Closing an energy window from both sides: 13 electrons in 9 orbitals of MnH(CO)₂⁻ with its C5–O6 bond stretched to 2.40 Å

MnH(CO)₂⁻, trigonal planar at the metal, with its C5–O6 bond stretched from 1.15 to 2.40 Å. It lies in the xy plane. Bond lengths in Å: Mn–C5 1.91. We keep 13 electrons in 9 localized ROHF/def2-SVP orbitals of the quartet, and freeze the other 42. Filled in the mean field: 1 = d(Mn), 2 = pz(O6), 3 = p(O6), 4 = sd(Mn) + p(C5), 5 = p(C5). Half filled: 6 = dyz(Mn), 7 = dz²(Mn), 8 = dxz(Mn). Empty: 9 = σ*(C5–O6).

H = Σ h_pq E_pq + ½ Σ (pq|rs)(E_pq E_rs − δ_qr E_ps), where E_pq = a_p†a_q + b_p†b_q, and a and b annihilate up and down electrons. Our bounds are for this finite model, defined by these rounded integrals, with h_pq = h_qp, (pq|rs) = (qp|rs) = (rs|pq) and all others zero. Repulsion integrals under 5 were replaced by their mean field. All energies are in millihartree.
h11 = −4725, h22 = −3949, h33 = −3953, h44 = −3703, h55 = −3687, h66 = −5006, h77 = −4948, h88 = −5038, h99 = −3947, h13 = 1, h14 = −221, h15 = −74, h17 = −11, h19 = 12, h26 = 1, h28 = 1, h34 = 10, h35 = −10, h45 = −76, h47 = 142, h49 = −109, h57 = 104, h59 = −105, h68 = −21, h79 = −14
(11|11) = 701, (11|22) = 120, (11|33) = 120, (11|44) = 314, (11|55) = 285, (11|66) = 704, (11|77) = 687, (11|88) = 713, (11|99) = 151, (22|22) = 777, (22|33) = 702, (22|44) = 225, (22|55) = 244, (22|66) = 122, (22|77) = 122, (22|88) = 122, (22|99) = 628, (33|33) = 781, (33|44) = 225, (33|55) = 244, (33|66) = 122, (33|77) = 122, (33|88) = 122, (33|99) = 630, (44|44) = 393, (44|55) = 367, (44|66) = 315, (44|77) = 312, (44|88) = 322, (44|99) = 282, (55|55) = 436, (55|66) = 296, (55|77) = 287, (55|88) = 290, (55|99) = 310, (66|66) = 831, (66|77) = 779, (66|88) = 779, (66|99) = 154, (77|77) = 818, (77|88) = 791, (77|99) = 153, (88|88) = 856, (88|99) = 153, (99|99) = 649
(14|14) = 13, (16|16) = 28, (17|17) = 29, (18|18) = 28, (23|23) = 39, (29|29) = 33, (39|39) = 33, (45|45) = 24, (47|47) = 5, (48|48) = 6, (49|49) = 55, (56|56) = 5, (59|59) = 61, (67|67) = 23, (68|68) = 33, (78|78) = 23
(11|14) = 18, (11|15) = 5, (11|19) = 19, (11|45) = −34, (11|47) = −24, (11|49) = −41, (11|57) = −25, (11|59) = −35, (11|79) = −10, (22|14) = 5, (22|19) = −16, (22|45) = 56, (22|49) = 119, (22|57) = 7, (22|59) = 115, (22|79) = 14, (33|14) = 5, (33|19) = −16, (33|45) = 55, (33|49) = 119, (33|57) = 7, (33|59) = 116, (33|79) = 14, (44|14) = 26, (44|15) = 10, (44|19) = −7, (44|47) = −8, (44|49) = −49, (44|59) = −45, (44|68) = 6, (55|14) = 31, (55|15) = 8, (55|19) = −9, (55|45) = 7, (55|47) = −5, (55|49) = −43, (55|59) = −64, (55|68) = 5, (66|14) = 22, (66|15) = 5, (66|19) = 18, (66|45) = −34, (66|47) = −22, (66|49) = −41, (66|57) = −30, (66|59) = −36, (66|79) = −12, (77|14) = 21, (77|19) = 18, (77|45) = −34, (77|47) = −26, (77|49) = −40, (77|57) = −28, (77|59) = −34, (77|79) = −12, (88|14) = 21, (88|17) = 9, (88|19) = 19, (88|45) = −36, (88|47) = −29, (88|49) = −41, (88|57) = −24, (88|59) = −35, (88|79) = −12, (99|14) = 12, (99|19) = −17, (99|45) = 58, (99|49) = 95, (99|57) = 7, (99|59) = 89, (99|79) = 14
(14|49) = −8, (14|59) = −9, (16|48) = 5, (16|78) = 8, (17|68) = −14, (18|67) = 8, (24|29) = 10, (25|29) = 10, (34|39) = 10, (35|39) = 10, (45|49) = 11, (45|59) = 9, (49|59) = 53

We want a narrow window on the energy E of the lowest quartet. Is the lower bound or the trial state more at fault? The variational 2-RDM (two-electron reduced density matrix) lower bound, or bootstrap, is a semidefinite program. Its unknowns are the one- and two-body moments (expectation values), and it minimizes ⟨H⟩ under conditions that the true state meets. The moments that it finds, the minimizer, need not be those of any state. They can be taken real, and averaged over spin rotations and the changes of orbitals' signs that leave H unchanged. For an open shell, averaging over rotations makes the program smaller but the bound weaker. We start with the sum rules ⟨N⟩ = 13, ⟨E_pq N⟩ = 13⟨E_pq⟩ and ⟨S²⟩ = 15/4, and with ⟨O†O⟩ ≥ 0 for every O that removes two electrons (the P condition), adds two (Q) or moves one (G). At each step we try further conditions, going on to larger ones, up to a limit, if none gains much. We shortlist them by their results, and from that list keep the cheapest that gains at least two thirds as much as the best. We then try some larger trial states, and take the smallest that would gain more than that condition did. As if full CI were out of reach, we allow at most 856 coefficients.

For orbital 1, say, α1 = a1†a1, β1 = b1†b1, α1′ = 1 − α1, n1 = E11, m1 = 2 − n1, q1 = n1 − 1, S1 is its spin, and z1 and s1 project on zero and single occupation. A configuration lists the number of electrons in each orbital. The upper bound comes from a cheap configuration-interaction (CI) trial state, here CI in the configurations 221221111, 221211112, 221221210, 221121112, 222211111, 222121111 and 121221211, at −29259.775. Its main configurations, with their weights rounded down, are 221221111 98.0%, 221211112 0.91%, 221121112 0.30%, 121221211 0.23%, 222211111 0.20%, 221221210 0.18%. We start from the minimizer's likeliest configuration, and add others, now and later, in order of their gains in perturbation theory. Numbers are computed in floating point unless they are called proved. Proved bounds are rounded outwards. Unproved energies and gains can be off by 1 in their last digit, as we round them so that they add up. Working uses the printed numbers, an expectation value given without working uses the unrounded moments, and a 0 may be a small number rounded.

Step 1. P, Q and G give −29273.184, which leaves a gap of 13.409. We show a few of the moments, rounded, in units of 10⁻⁴. We mostly pick ones that differ a lot from the trial state's, or that a test below depends on.
moment | meaning | trial state | minimizer
q6 | excess electrons in dyz(Mn) | 0 | 1024
s9 | σ*(C5–O6) singly occupied | 9860 | 7021
q6q7 | excess electrons in dyz(Mn) times excess electrons in dz²(Mn) | 0 | −355
S3·S8 | spin correlation of p(O6) and dxz(Mn) | −1512 | 1741
S7·S9 | spin correlation of dz²(Mn) and σ*(C5–O6) | −1830 | −4847
E94 | an electron from orbital 4 to σ*(C5–O6) | 544 | 1024
E95 | an electron from p(C5) to σ*(C5–O6) | 946 | 2237
Against the trial state, the minimizer changes the terms of H that move no electrons by +73.22. Among the others, it saves most on moving an electron from p(C5) to σ*(C5–O6) (−31.52), then an electron from orbital 4 to σ*(C5–O6) (−19.82), then two electrons from orbital 4 and p(C5) to σ*(C5–O6) (−9.56).

Erdahl's T1 condition is ⟨O†O + OO†⟩ ≥ 0 for any sum O of products of three annihilators. The three-body terms cancel. T2 is like T1, but for products of a creator followed by two annihilators. The negative eigenvalues of the whole T1 matrix, over spin orbitals, add up to −11076 in those units, with most weight on products of the orbitals 379 (17%), 789 (13%), 679 (10%) and 389 (9%). Those of T2 add up to −56646, led by 9†79 (4%), 7†39 (4%), 9†39 (3%) and 7†78 (3%).

To find the numbered tests, we scan thousands of simple inequalities at the minimizer, and pick a few that it breaks, favouring short ones with a large estimated gain.

(1) X = q6 + q7 + q8, the electrons in dyz(Mn), dz²(Mn) and dxz(Mn) less 3, takes integer values, so X² ≥ X.
⟨X⟩ = ⟨q6 + q7 + q8⟩ = 1024 + 717 + 280 = 2021
⟨X²⟩ = ⟨3 − s6 − s7 − s8 + 2 q6q7 + 2 q6q8 + 2 q7q8⟩ = 30000 − 8974 − 9265 − 9718 + 2(−355) + 2(−52) + 2(−41) = 1147
⟨½X(X − 1)⟩ = ½(1147) − ½(2021) = −437, which is impossible. The trial state gives 0.

(2) W = 3 S7·S9 − 5 S3·S9 vanishes unless σ*(C5–O6) has an unpaired electron. If only orbital 7 has one too, W ≥ −9/4, and if only 3 has, W ≥ −5/4. If both have, W is −½ in the quartet and −3 or 4 in the doublets. So W ≥ −3 s9.
⟨3 s9 + 3 S7·S9 − 5 S3·S9⟩ = 3(7021) + 3(−4847) − 5(1717) = −2063, which is impossible. The trial state gives 11816.

Braces limit O to some orbitals. Three sets in braces give the orbitals for each of O's three factors. Doublet or quartet limits O to that spin. We can ask that a few orbitals have a positive reduced density matrix, with only the electron numbers and spins that the other orbitals can complete. Its higher moments are new unknowns, shared with any other condition on those orbitals.
A condition's cost is its number of Lagrange multipliers: one for an equation or inequality, and r(r + 1)/2 for each spin block with r rows, which makes 10044 for P, Q and G. Its least eigenvalue is that of its matrix at the current minimizer, in the moments' units, with a row for each distinct product of operators. Its gain is the rise in the bound when we add it and solve again. A density matrix has a row for each allowed state. Higher moments are chosen to make the least eigenvalue as large as possible, even where kept conditions share them.
To search for good orbitals for a type of condition, we estimate the gains of many choices, solve with up to three of the most promising, and list the best. Other candidates may just take the orbitals of a numbered test. In all we solve with 10 conditions, and list 7.
condition | cost | least eigenvalue | gain
(1) alone | 1 | – | 1.720
density matrix of {6,7,8} | 77 | −25 | 1.801
T1 on {3,7,8,9} | 220 | −818 | 0.344
quartet T2 on {4,5,7,9} | 300 | −187 | 0.222
density matrix of {3,4,5,9} | 438 | −9.9 | 1.284
(2) for every choice of orbitals | 504 | – | 0.089
T2 on {6,7,8}†{9}{1,3,4,5,6,7,9} | 951 | −878 | 0.539
We keep (1) alone, and the gap falls to 11.689.

We can also lower the upper bound. The trial state has 25 coefficients, one for each spin-adapted configuration, and we try some with more.
trial state | coefficients | fall in energy
the same CI with 221211211 and 221121211 added | 33 | 0.563
CISD (up to two electrons moved from 221221111) | 504 | 0.935
multireference CISD (up to two electrons moved from 221221111 or 221211112) | 648 | 0.939
multireference CISD (up to two electrons moved from 221221111, 221211112 or 221121112) | 720 | 0.940
The condition gained more, so the trial state stays.

Step 2.
moment | meaning | trial state | minimizer
q6 | excess electrons in dyz(Mn) | 0 | 763
m1q8 | holes in d(Mn) times excess electrons in dxz(Mn) | 0 | 299
S3·S8 | spin correlation of p(O6) and dxz(Mn) | −1512 | 1664
S7·S9 | spin correlation of dz²(Mn) and σ*(C5–O6) | −1830 | −4997
E95 | an electron from p(C5) to σ*(C5–O6) | 946 | 1835

The negative eigenvalues of T1 add up to −9970, led by 379 (19%), 389 (15%), 369 (15%) and 679 (11%). Those of T2 add up to −57776, led by 9†79 (5%), 7†39 (4%), 9†39 (3%) and 6†39 (3%).

(3) X = q6 + q7 + q8 − m1, the electrons in d(Mn), dyz(Mn), dz²(Mn) and dxz(Mn) less 5, takes integer values, so X² ≥ X.
⟨X⟩ = ⟨q6 + q7 + q8 − m1⟩ = 763 + 550 + 245 − 539 = 1019
⟨X²⟩ = ⟨3 + m1 + 2 z1 − s6 − s7 − s8 − 2 m1q6 − 2 m1q7 − 2 m1q8 + 2 q6q7 + 2 q6q8 + 2 q7q8⟩ = 30000 + 539 + 2(72) − 9230 − 9404 − 9742 − 2(249) − 2(257) − 2(299) + 2(−151) + 2(61) + 2(57) = 631
⟨½X(X − 1)⟩ = ½(631) − ½(1019) = −194, which is impossible. The trial state gives 0.

(4) This tests the spins and occupations of p(O6), dz²(Mn) and σ*(C5–O6) with the T2 operators u = b7†b3a9 and v = b7†a3b9, writing (u,v) for ⟨u†v + vu†⟩.
(u,u) = ⟨β3β7′α9 + β3′β7α9′⟩ = ⟨¼ − ¼ q7 + ¼ q9 + ¼ m3q7 − ¼ m3q9 − ¼ q7q9 − ⅓ S3·S7 − ⅓ S3·S9 + ⅓ S7·S9⟩ = 2500 − ¼(550) + ¼(−1365) + ¼(515) − ¼(372) − ¼(113) − ⅓(−55) − ⅓(1733) + ⅓(−4997) ≈ −196, which is already impossible
(v,v) = ⟨α3β7′β9 + α3′β7β9′⟩ = ⟨¼ − ¼ q7 + ¼ q9 + ¼ m3q7 − ¼ m3q9 − ¼ q7q9 + ⅓ S3·S7 − ⅓ S3·S9 − ⅓ S7·S9⟩ = 2500 − ¼(550) + ¼(−1365) + ¼(515) − ¼(372) − ¼(113) + ⅓(−55) − ⅓(1733) − ⅓(−4997) ≈ 3098
(u,v) = ⟨−a3†b9†b3a9⟩ = ⟨⅔ S3·S9⟩ = ⅔(1733) ≈ 1155
For O = 2u − v, (O,O) = 4(−196) + 3098 − 4(1155) = −2306, which is impossible. The trial state gives 1729.

We solve with 12 conditions, and list 9.
condition | cost | least eigenvalue | gain
(3) alone | 1 | – | 0.586
T2 on {7}†{3}{9} | 4 | −890 | 0.219
density matrix of {6,7,8} | 77 | −9.6 | 0.081
density matrices of {3,7,9}, {4,5,9} and {7,8,9} | 231 | −151 | 1.035
T2 on {3,7,9} | 423 | −1307 | 0.351
density matrix of {3,4,5,9} | 438 | −8.8 | 1.141
density matrix of {1,6,7,8} | 438 | −4.8 | 1.022
T1 on {3,5,6,7,9} | 875 | −946 | 0.516
T2 on {1,6,7,8}†{8,9}{3,5,7,9} | 2236 | −933 | 0.694
The last addition has cut the gain of the density matrix of {6,7,8} from 1.801 to 0.081. We keep the density matrices of {3,7,9}, {4,5,9} and {7,8,9}, and the gap falls to 10.654.

trial state | coefficients | fall in energy
the same CI with 221211211, 221121211, 222111112, 221221012, 121122121, 221111212, 221201212 and 122221111 added | 51 | 0.862
CISD (up to two electrons moved from 221221111) | 504 | 0.935
multireference CISD (up to two electrons moved from 221221111 or 221211112) | 648 | 0.939
multireference CISD (up to two electrons moved from 221221111, 221211112 or 221121112) | 720 | 0.940
The condition gained more, so the trial state stays.

Step 3.
moment | meaning | trial state | minimizer
S3·S6 | spin correlation of p(O6) and dyz(Mn) | −1509 | 1599
S3·S8 | spin correlation of p(O6) and dxz(Mn) | −1512 | 1847
S6·S9 | spin correlation of dyz(Mn) and σ*(C5–O6) | −1675 | −556
S8·S9 | spin correlation of dxz(Mn) and σ*(C5–O6) | −1677 | −3167
E95 | an electron from p(C5) to σ*(C5–O6) | 946 | 1840
Against the trial state, the minimizer changes the terms of H that move no electrons by +62.57. Among the others, it saves most on moving an electron from p(C5) to σ*(C5–O6) (−24.26), then an electron from orbital 4 to σ*(C5–O6) (−15.89), then two electrons from orbital 4 and p(C5) to σ*(C5–O6) (−8.37).

The negative eigenvalues of T1 add up to −10227, led by 389 (25%), 378 (17%), 367 (13%) and 679 (11%). Those of T2 add up to −61314, led by 8†39 (5%), 7†38 (3%), 3†78 (3%) and 8†37 (3%).

(5) While dyz(Mn) holds one electron, the other orbitals have spin 1 or 2, to make 3/2 in all. Then S6·S = ½(S² + S6² − (S − S6)²) is 5/4 or −¾. So S6·S ≤ (5/4) s6.
⟨S6·S⟩ = ⟨¾ s6 + S1·S6 + S2·S6 + S3·S6 + S4·S6 + S5·S6 + S6·S7 + S6·S8 + S6·S9⟩ = ¾(9200) + 70 + 2 + 1599 + 23 + 183 + 2144 + 2242 + (−556) = 12607
⟨(5/4) s6 − S6·S⟩ = (5/4)(9200) − 12607 = −1107, which is impossible. The trial state gives 3215. Mixing in 1107/4322 ≈ 26% of the trial state would repair it, so alone it can close at most that much of the gap.

(6) This tests the spins and occupations of p(O6), dxz(Mn) and σ*(C5–O6) with the T2 operators u = b8†b3a9, v = a8†a3a9 and w = b8†a3b9.
(u,u) = ⟨β3β8′α9 + β3′β8α9′⟩ = ⟨¼ − ¼ q8 + ¼ q9 + ¼ m3q8 − ¼ m3q9 − ¼ q8q9 − ⅓ S3·S8 − ⅓ S3·S9 + ⅓ S8·S9⟩ = −213, which is already impossible
(v,v) = ⟨α3α8′α9 + α3′α8α9′⟩ = ⟨¼ − ¼ q8 + ¼ q9 + ¼ m3q8 − ¼ m3q9 − ¼ q8q9 − ⅓ S3·S8 + ⅓ S3·S9 − ⅓ S8·S9⟩ = 2994
(w,w) = ⟨α3β8′β9 + α3′β8β9′⟩ = ⟨¼ − ¼ q8 + ¼ q9 + ¼ m3q8 − ¼ m3q9 − ¼ q8q9 + ⅓ S3·S8 − ⅓ S3·S9 − ⅓ S8·S9⟩ = 3130
(u,v) = ⟨a3†b8†b3a8⟩ = ⟨−⅔ S3·S8⟩ = −1231
(u,w) = ⟨−a3†b9†b3a9⟩ = ⟨⅔ S3·S9⟩ = 1096
(v,w) = ⟨a8†b9†b8a9⟩ = ⟨−⅔ S8·S9⟩ = 2111
For O = 2u + v − w, (O,O) = 4(−213) + 2994 + 3130 + 4(−1231) − 4(1096) − 2(2111) = −8258, which is impossible. The trial state gives 7876.

We solve with 10 conditions, and list 8.
condition | cost | least eigenvalue | gain
(5) alone | 1 | – | 0.038
T2 on {8}†{3}{9} | 4 | −1378 | 0.159
(6) with any coefficients | 6 | −1378 | 0.159
T2 on {3,8,9} | 423 | −1394 | 0.162
density matrix of {3,4,5,9} | 438 | −8.0 | 0.661
density matrices of {3,5,8,9} and {3,7,8,9} | 876 | −72 | 0.489
quartet T2 on {1,4,5,7,9} | 1275 | −219 | 0.369
T1 on {1,3,6,7,8,9} | 2695 | −1348 | 0.240
We keep the density matrix of {3,4,5,9}, and the gap falls to 9.993.

trial state | coefficients | fall in energy
the same CI with 221211211, 221121211, 222111112 and 221221012 added | 38 | 0.769
the same CI with 221211211, 221121211, 222111112, 221221012, 121122121, 221111212, 221201212 and 122221111 added | 51 | 0.862
multireference CISD (up to two electrons moved from 221221111 or 221211112) | 648 | 0.939
multireference CISD (up to two electrons moved from 221221111, 221211112 or 221121112) | 720 | 0.940
We move to the same CI with 221211211, 221121211, 222111112 and 221221012 added, at −29260.544, and the gap falls to 9.224.

Step 4.
moment | meaning | trial state | minimizer
S3·S6 | spin correlation of p(O6) and dyz(Mn) | −1394 | 1655
S3·S7 | spin correlation of p(O6) and dz²(Mn) | −1647 | −2144
S3·S8 | spin correlation of p(O6) and dxz(Mn) | −1396 | 1711
E94 | an electron from orbital 4 to σ*(C5–O6) | 562 | 826
E95 | an electron from p(C5) to σ*(C5–O6) | 978 | 1830

The negative eigenvalues of T1 add up to −9204, led by 389 (24%), 378 (20%), 367 (16%) and 679 (10%). Those of T2 add up to −60212, led by 8†39 (4%), 3†67 (3%), 3†78 (3%) and 7†38 (3%).

(7) This tests the spins and occupations of p(O6), dz²(Mn) and dxz(Mn) with the T2 operators u = a8†a3a7, v = b8†a3b7 and w = b8†b3a7.
(u,u) = ⟨α3α7α8′ + α3′α7′α8⟩ = ⟨¼ + ¼ q7 − ¼ q8 − ¼ m3q7 + ¼ m3q8 − ¼ q7q8 + ⅓ S3·S7 − ⅓ S3·S8 − ⅓ S7·S8⟩ = 439
(v,v) = ⟨α3β7β8′ + α3′β7′β8⟩ = ⟨¼ + ¼ q7 − ¼ q8 − ¼ m3q7 + ¼ m3q8 − ¼ q7q8 − ⅓ S3·S7 + ⅓ S3·S8 − ⅓ S7·S8⟩ = 3009
(w,w) = ⟨β3α7β8′ + β3′α7′β8⟩ = ⟨¼ + ¼ q7 − ¼ q8 − ¼ m3q7 + ¼ m3q8 − ¼ q7q8 − ⅓ S3·S7 − ⅓ S3·S8 + ⅓ S7·S8⟩ = 3422
(u,v) = ⟨a7†b8†b7a8⟩ = ⟨−⅔ S7·S8⟩ = −1554
(u,w) = ⟨a3†b8†b3a8⟩ = ⟨−⅔ S3·S8⟩ = −1140
(v,w) = ⟨−a3†b7†b3a7⟩ = ⟨⅔ S3·S7⟩ = −1429
For O = 3u + 2v + w, (O,O) = 9(439) + 4(3009) + 3422 + 12(−1554) + 6(−1140) + 4(−1429) = −11795, which is impossible. The trial state gives 7148.

T2′ extends T2 by letting each of its two squares add its own single annihilators, on any of the same orbitals, to O.
We solve with 9 conditions, and list 6.
condition | cost | least eigenvalue | gain
(7) with any coefficients | 6 | −931 | 0.125
density matrix of {3,6,7,8} | 438 | −65 | 0.493
density matrices of {3,5,8,9} and {3,7,8,9} | 876 | −72 | 0.354
T2 on {3,7,8}†{7,8,9}{3,7,8,9} | 1206 | −1311 | 0.170
T1 on {3,4,5,7,8,9} | 2695 | −1134 | 0.163
T2′ on {3,6,7,8} | 2928 | −1813 | 0.276
We keep the density matrix of {3,6,7,8}, and the gap falls to 8.731.

trial state | coefficients | fall in energy
the same CI with 121122121 and 121211212 added | 46 | 0.080
the same CI with 121122121, 121211212, 221201212, 221111212, 121121212, 122221111, 222211210 and 221021212 added | 61 | 0.127
CI with at most three singly occupied orbitals | 504 | −22.665
multireference CISD (up to two electrons moved from 221221111 or 221211112) | 648 | 0.170
The condition gained more, so the trial state stays.

Step 5.
moment | meaning | trial state | minimizer
m3 | holes in p(O6) | 9952 | 6819
q7 | excess electrons in dz²(Mn) | 104 | 482
m2q7 | holes in pz(O6) times excess electrons in dz²(Mn) | 0 | −206
S6·S9 | spin correlation of dyz(Mn) and σ*(C5–O6) | −1699 | −54
E95 | an electron from p(C5) to σ*(C5–O6) | 978 | 1837
Against the trial state, the minimizer changes the terms of H that move no electrons by +58.54. Among the others, it saves most on moving an electron from p(C5) to σ*(C5–O6) (−23.13), then an electron from orbital 4 to σ*(C5–O6) (−14.07), then two electrons from orbital 4 and p(C5) to σ*(C5–O6) (−8.22).

The negative eigenvalues of T1 add up to −2791, led by 679 (28%), 779 (9%), 689 (9%) and 567 (8%). Those of T2 add up to −26946, led by 6†79 (4%), 9†67 (2%), 5†57 (2%) and 7†69 (2%).

(8) An orbital that is empty or doubly occupied acts as a spin ½ (Anderson's pseudospin), which adding a pair flips. W = ¼[(n2 − 1)(n7 − 1) − (E27² + E72²)] is a product of the pseudospins of pz(O6) and dz²(Mn). It is ¼ or −¾ if neither is singly occupied, and otherwise 0. So W ≤ ¼(1 − s7).
⟨¼(1 − s7) − W⟩ = ⟨¼ − ¼ q7 − ¼ s7 + ¼ m2q7 + ½ E72²⟩ = 2500 − ¼(482) − ¼(9479) + ¼(−206) + ½(−3) ≈ −43, which is impossible. The trial state gives 0.6.

We solve with 9 conditions, and list 6.
condition | cost | least eigenvalue | gain
density matrix of {2,7} | 14 | −38 | 0.012
density matrices of {1,2,7}, {2,5,7}, {5,6,7} and {5,7,8} | 308 | −22 | 0.393
density matrix of {4,5,7,9} | 438 | −13 | 0.850
T1 on {4,5,6,7,9} | 875 | −335 | 0.105
density matrices of {3,5,8,9} and {3,7,8,9} | 876 | −5.3 | 0.125
T2 on {2,3,5,6,7,9}†{6,7}{6,7,9} | 1347 | −339 | 0.214
We keep the density matrix of {4,5,7,9}, and the gap falls to 7.881.

trial state | coefficients | fall in energy
the same CI with 121122121, 121211212, 221201212 and 221111212 added | 51 | 0.100
the same CI with 121122121, 121211212, 221201212, 221111212, 121121212, 122221111, 222211210 and 221021212 added | 61 | 0.127
multireference CISD (up to two electrons moved from 221221111 or 221211112) | 648 | 0.170
multireference CISD (up to two electrons moved from 221221111, 221211112 or 121221211) | 756 | 0.171
The condition gained more, so the trial state stays.

We stop here, at our limit of five steps.

These five additions cost 1546. Leaving out each addition in turn would lose 0.000, 1.001, 0.528, 0.653 and 0.850. So (1) could now be dropped. For comparison, with the last trial state, P, Q and G would leave 11.253 with all of T1 at a cost of 32490, or 0.766 with all of T2′ at a cost of 332028.

For the member of the multiplet with Sz = S, which S₊ annihilates, instead of the average over rotations, P, Q and G alone would cost 29151 and leave an energy gap of 7.007.

For the conditions that we kept, the Lagrange multipliers write H as a constant plus terms with nonnegative expectation values (a sum-of-squares certificate, too long to print). Rounding them and the trial state, checking in exact arithmetic and rounding the result outwards proves −29268.425 ≤ E ≤ −29260.543.
Evaluating the certificate in the trial state shows where the remaining gap is, rounded so as to add up: 0.768 in Q, 5.667 in G, 0.103 in the density matrices of {3,7,9}, {4,5,9} and {7,8,9}, 0.383 in the density matrix of {3,4,5,9}, 0.033 in the density matrix of {3,6,7,8} and 0.927 in the density matrix of {4,5,7,9}. The other conditions have under 0.001 each. Full CI, which is affordable here, gives −29260.716, so 0.172 of the gap is the trial state's own error.